Closed-walk bounds for the Γ-matrix Kitaev model on a bond-depleted triangular lattice, K = (3, 3, 3, 1)

Spins 3/2, each with five anticommuting Hermitian matrices Γ that square to 1, sit on an infinite triangular lattice with 2/9 of its bonds removed. Its 2D cell has six sites (A1 to A4, B1, B2), and B2(1,0) is B2 shifted by (1,0) cells. Each cell's 14 bonds form four symmetry classes:
class 1, K₁ = 3: A1–B2(1,0), A2–B2, A3–B1, A4–B1(−1,−1) (making three-site paths)
class 2, K₂ = 3: A1–A3, A1–A3(1,0), A2–A4, A2–A4(1,0) (making chains)
class 3, K₃ = 3: A1–A2, A3–A4(0,1) (making dimers)
class 4, K₄ = 1: A1–B1, A2–B1(0,−1), A3–B2, A4–B2 (making three-site paths)
A site uses a different Γ for each of its bonds in H = Σ K ΓᵢΓⱼ. Bound the ground-state energy per site, e, without assuming a flux sector.

Bounds are rounded outwards (lower ones down, upper ones up), and any percentage after “over” down. Gaps come from the printed bounds.

Kitaev's mapping turns H into free Majorana fermions with conserved bond signs uᵢⱼ = −uⱼᵢ = ±1. For the best signs, e = −⟨|ε|⟩/2, averaged over the eigenvalues ε of Mᵢⱼ = iKuᵢⱼ. Row sums show |ε| ≤ 13. The moments μₙ = ⟨εⁿ⟩ count closed walks, and odd loops cancel against their reverses. Let w₁, w₂, w₃, w₄, w₅, w₆ be the mean product of iu around these loops, from −1 (π flux) to 1:
w₁: A1–A2–B2–A3, four squares a cell
w₂: A1–A2–A4(1,0)–A2(1,0)–A1(1,0)–A3(1,0), two hexagons a cell
w₃: A2–B2–A4–A3(0,−1)–B1(0,−1)–A4(1,0), four hexagons a cell
w₄: A1–A2–A4(1,0)–A2(1,0)–B2(1,0)–A3(1,0), four hexagons a cell
w₅: A1–A3–B2–A2–A4(1,0)–B2(1,0), two hexagons a cell
w₆: A1–A2–A4–B2–A3–B1, four hexagons a cell
With ΣK² = 37 at A1 and 20 at B1,
  μ₂ = 94/3
  μ₄ = 5462/3 + 144w₁
  μ₆ = 378826/3 + 22248w₁ + 2916w₂ + 1944w₃ + 1944w₄ + 324w₅ + 216w₆
  μ₈ = 28565942/3 + 2626848w₁ + 653184w₂ + 342144w₃ + 386208w₄ + 68688w₅ + 40320w₆ + 286848v
where −1 ≤ v ≤ 1 averages the 94 further loops a cell that 8 steps can trace.

Cauchy–Schwarz gives e ≥ −√μ₂/2 ≥ −2.7989. An even polynomial that touches t = |ε| from above at 4 and 8 uses more:
  180224 + 19200t² − 192t⁴ + t⁶ − 110592t = (t − 4)²(t − 8)²(176 + 24t + t²) ≥ 0.
Averaging gives 110592⟨|ε|⟩ ≤ 1675594/3 − 5400w₁ + 2916w₂ + 1944w₃ + 1944w₄ + 324w₅ + 216w₆, which is at most 1713826/3, at w₁ = −1, w₂ = 1, w₃ = 1, w₄ = 1, w₅ = 1 and w₆ = 1. So e ≥ −856913/331776 > −2.5829.

For a trial sector, take u = 1 along each bond as listed, but −1 on A2–B2 and A2–A4, repeated in every cell. Then w₁ = −1, w₂ = −1, w₃ = 1, w₄ = 1, w₅ = 1 and w₆ = 1, and this sector has μ₄ = 5030/3 and μ₆ = 316618/3. Hölder's inequality gives e ≤ −√(μ₂³/μ₄)/2 ≤ −2.1416, and polynomials under |ε| of degree 8 and 60 give −2.4318 and −2.5193. An uncertified band sum is −2.5194.

Any even polynomial above |ε| on [0, 13] bounds e from below once every loop is given its worst flux. A linear program picks one of each degree, and Sturm's theorem checks it. The last two columns describe the uncertified optimum, and like the gap they use the loop relations.
degree | loop types | e ≥ | with loop relations | relative gap to −2.5193 | touches at t | w₁, w₂, w₃, w₄
2 | 0 | −2.7989 | −2.7989 | 11% | 5.6 | –
4 | 1 | −2.7028 | −2.7028 | 7.3% | 5.1, 13.0 | −1
6 | 6 | −2.5794 | −2.5599 | 1.6% | 3.5, 8.2 | −1, 1, 1, −1
8 | 32 | −2.5718 | −2.5460 | 1.1% | 3.2, 8.0, 13.0 | −1, 1, 1, −1
10 | 172 | −2.5643 | −2.5277 | 0.33% | 2.9, 6.2, 8.4 | −0.93, −0.93, 1, 1
Loops of types 1 and 2 merge into one of type 4, whose sign is their product. That relation requires −w₁ + w₂ + w₄ ≤ 1. Without the relations, the optimum at degree 6 has w₁ = −1, w₂ = 1 and w₄ = 1, which makes the left side 3.

The best lower bound is the table's entry for degree 10 with loop relations, from a separate polynomial that isn't printed. So −2.5277 ≤ e ≤ −2.5193. At degree 10 with the loop relations, w₁ ≥ −0.64 would force e ≥ −2.5189, so over 82% of those squares have π flux; and w₂ ≥ −0.11 would force e ≥ −2.5192, so over 55% of those hexagons have π flux; and w₃ ≤ 0.59 would force e ≥ −2.5192, so over 79% of those hexagons have zero flux. Only w₁, w₂ and w₃ were tested in this way.